The order of the low levels of two electrons on five charges 3/2 (centred square, R = 1.5 bohr)

Two electrons move in the continuum around fixed point charges: X(2), X(3), X(4) and X(5) go round a square, at a distance R from X(1) at its centre, where R = 1.5. In atomic units Ĥ = h₁ + h₂ + 1/r₁₂, with h = −∇²/2 − (3/2)/r_X(1) − (3/2)/r_X(2) − (3/2)/r_X(3) − (3/2)/r_X(4) − (3/2)/r_X(5). Energies omit the Coulomb energy among the centres, 4·(9/4)/1.5 + 4·(9/4)/2.121 + 2·(9/4)/3 ≈ 11.743. The point group is D4h, with X(1) at (0, 0, 0) and X(2) at (1.50, 0, 0) and the others placed by symmetry. Levels are numbered 1¹A₁g, 2¹A₁g, … in each sector. How much of their order can be proved?

Bounds are rounded outwards (lower ones down, upper ones up). Gaps come from the printed numbers.

The states of h below −1.37 are counted by the eigenvalues above 1 of its Birman–Schwinger kernel. Expanding that in 1425 Sturmians, with a bound on the rest, shows that eigenvalue number 27 is at most 0.976, so there are only 26: 5×a₁g + 4×eu + 2×b₁g + 3×a₂u + 2×b₂g + 2×eg + b₂u + b₁u. Gaussian orbitals |i⟩ approximate those, and eu + b₂g + a₁g + eg more allow for correlation. Bounds on their residuals prove h ≥ Σ eᵢ|i⟩⟨i| − 1.37(1 − P), where P projects on all 32. These are the main ones used below, with their radius about the centre of charge, their mean inverse distance from each kind of centre (which shows where they sit) and their e:

orbital | √⟨r²⟩ | ⟨1/r_X(1)⟩ | ⟨1/r_X(2)⟩ | e
1a₁g | 1.03 | 1.55 | 0.70 | −5.142
1eu | 1.56 | 0.76 | 0.76 | −4.028
1b₁g | 1.75 | 0.64 | 0.82 | −3.466
2a₁g | 1.72 | 1.12 | 0.69 | −3.328
1a₂u | 1.6 | 0.78 | 0.54 | −3.115
1b₂g | 2.0 | 0.57 | 0.54 | −2.558
1eg | 2.2 | 0.54 | 0.48 | −2.319
3a₁g | 2.2 | 0.55 | 0.46 | −2.289

Without repulsion a configuration has its bare energy, the sum of its e. A state with an electron outside P is only known to lie above −5.142 − 1.37 = −6.512, a ceiling on every bound from these orbitals. Bazley's projection restores part of the repulsion: by Cauchy–Schwarz, 1/r₁₂ is at least the operator that is (Q r₁₂ Q)⁻¹ on a set Q of configurations and 0 elsewhere, so that replacement lowers every level. Here Q holds all 1024 products, and the true Ĥ in the same space gives upper bounds (30 s). Each gap is relative to the level's distance below the one-electron ion at −5.141.

level | leading configuration (uncertified) | its bare energy | lower | upper | gap
1¹A₁g | (1a₁g)² 95% | −5.142 − 5.142 = −10.284 | −9.434 | −9.382 | 1.2%
1³Eu | 1a₁g 1eu 99% | −5.142 − 4.028 = −9.170 | −8.622 | −8.606 | 0.46%
1¹Eu | 1a₁g 1eu 97% | −5.142 − 4.028 = −9.170 | −8.441 | −8.389 | 1.6%
1³B₁g | 1a₁g 1b₁g 99% | −5.142 − 3.466 = −8.608 | −8.063 | −8.037 | 0.90%
1¹B₁g | 1a₁g 1b₁g 87% | −5.142 − 3.466 = −8.608 | −8.056 | −8.027 | 1.0%
1³A₁g | 1a₁g 2a₁g 99% | −5.142 − 3.328 = −8.470 | −7.916 | −7.884 | 1.2%
2¹A₁g | 1a₁g 2a₁g 78% | −5.142 − 3.328 = −8.470 | −7.768 | −7.666 | 4.0%
1³A₂u | 1a₁g 1a₂u 98% | −5.142 − 3.115 = −8.257 | −7.695 | −7.670 | 0.99%
1¹A₂u | 1a₁g 1a₂u 95% | −5.142 − 3.115 = −8.257 | −7.598 | −7.542 | 2.3%
1¹B₂g | (1eu)² 92% | −4.028 − 4.028 = −8.056 | −7.550 | −7.537 | 0.54%
1³A₂g | (1eu)² 99% | −4.028 − 4.028 = −8.056 | −7.549 | −7.534 | 0.63%
2¹B₁g | (1eu)² 82% | −4.028 − 4.028 = −8.056 | −7.389 | −7.307 | 3.8%
3¹A₁g | (1eu)² 77% | −4.028 − 4.028 = −8.056 | −7.383 | −7.323 | 2.7%
1³B₂g | 1a₁g 1b₂g 98% | −5.142 − 2.558 = −7.700 | −7.204 | −7.186 | 0.88%
2¹B₂g | 1a₁g 1b₂g 90% | −5.142 − 2.558 = −7.700 | −7.155 | −7.124 | 1.6%
2³Eu | 1eu 1b₁g 96% | −4.028 − 3.466 = −7.494 | −7.072 | −7.058 | 0.73%
1¹Eg | 1a₁g 1eg 91% | −5.142 − 2.319 = −7.461 | −6.990 | −6.974 | 0.87%
1³Eg | 1a₁g 1eg 97% | −5.142 − 2.319 = −7.461 | −6.989 | −6.972 | 0.93%
2³A₁g | 1a₁g 3a₁g 97% | −5.142 − 2.289 = −7.431 | −6.979 | −6.955 | 1.3%
4¹A₁g | 1a₁g 3a₁g 94% | −5.142 − 2.289 = −7.431 | −6.965 | −6.933 | 1.8%
2¹Eu | 1eu 1b₁g 46% | −4.028 − 3.466 = −7.494 | −6.948 | −6.925 | 1.3%
3³Eu | 1eu 2a₁g 95% | −4.028 − 3.328 = −7.356 | −6.876 | −6.847 | 1.7%

The same calculation puts every other level at −6.840 or above, so exactly 9·1 + 3·2 + 6·3 + 4·6 = 57 states lie lower, counting each level's spin and spatial degeneracy. The proved order is 1¹A₁g < 1³Eu < 1¹Eu < {1³B₁g, 1¹B₁g} < 1³A₁g < {2¹A₁g, 1³A₂u} < {1¹A₂u, 1¹B₂g, 1³A₂g} < {2¹B₁g, 3¹A₁g} < 1³B₂g < 2¹B₂g < 2³Eu < {1¹Eg, 1³Eg, 2³A₁g, 4¹A₁g, 2¹Eu} < 3³Eu, with chains of overlapping enclosures in braces. Within braces, 1¹Eg and 1³Eg lie below 4¹A₁g and 2¹Eu; 2³A₁g lies below 2¹Eu.

Separate Temple–Lehmann bounds with correlated Gaussians, listed only where they beat Bazley's and at least halve the gap, narrow 1¹A₁g to [−9.3890838, −9.3890511], 1³Eu to [−8.608283, −8.608131], 1¹Eu to [−8.399040, −8.398786], 2¹A₁g to [−7.6886, −7.6850] and 3¹A₁g to [−7.3421, −7.3354].

Where one configuration makes up at least half of both a triplet and a singlet of the same symmetry, the best of these enclosures test Hund's rule. The means are those of the pure configuration in each spin:

configuration | levels | ⟨r₁₂⟩ | ⟨1/r₁₂⟩ | singlet − triplet | lower level
1a₁g 1eu | 1³Eu, 1¹Eu | 1.97, 1.51 | 0.581, 0.843 | [0.209091, 0.209497] | triplet
1a₁g 1b₁g | 1³B₁g, 1¹B₁g | 1.94, 1.87 | 0.582, 0.688 | [−0.019, 0.036] | undecided
1a₁g 2a₁g | 1³A₁g, 2¹A₁g | 1.90, 1.76 | 0.598, 0.892 | [0.1954, 0.2310] | triplet
1a₁g 1a₂u | 1³A₂u, 1¹A₂u | 1.91, 1.65 | 0.608, 0.776 | [0.072, 0.153] | triplet
1a₁g 1b₂g | 1³B₂g, 2¹B₂g | 2.16, 2.13 | 0.533, 0.587 | [0.031, 0.080] | triplet
1a₁g 1eg | 1³Eg, 1¹Eg | 2.25, 2.23 | 0.511, 0.546 | [−0.018, 0.015] | undecided
1a₁g 3a₁g | 2³A₁g, 4¹A₁g | 2.33, 2.31 | 0.493, 0.529 | [−0.010, 0.046] | undecided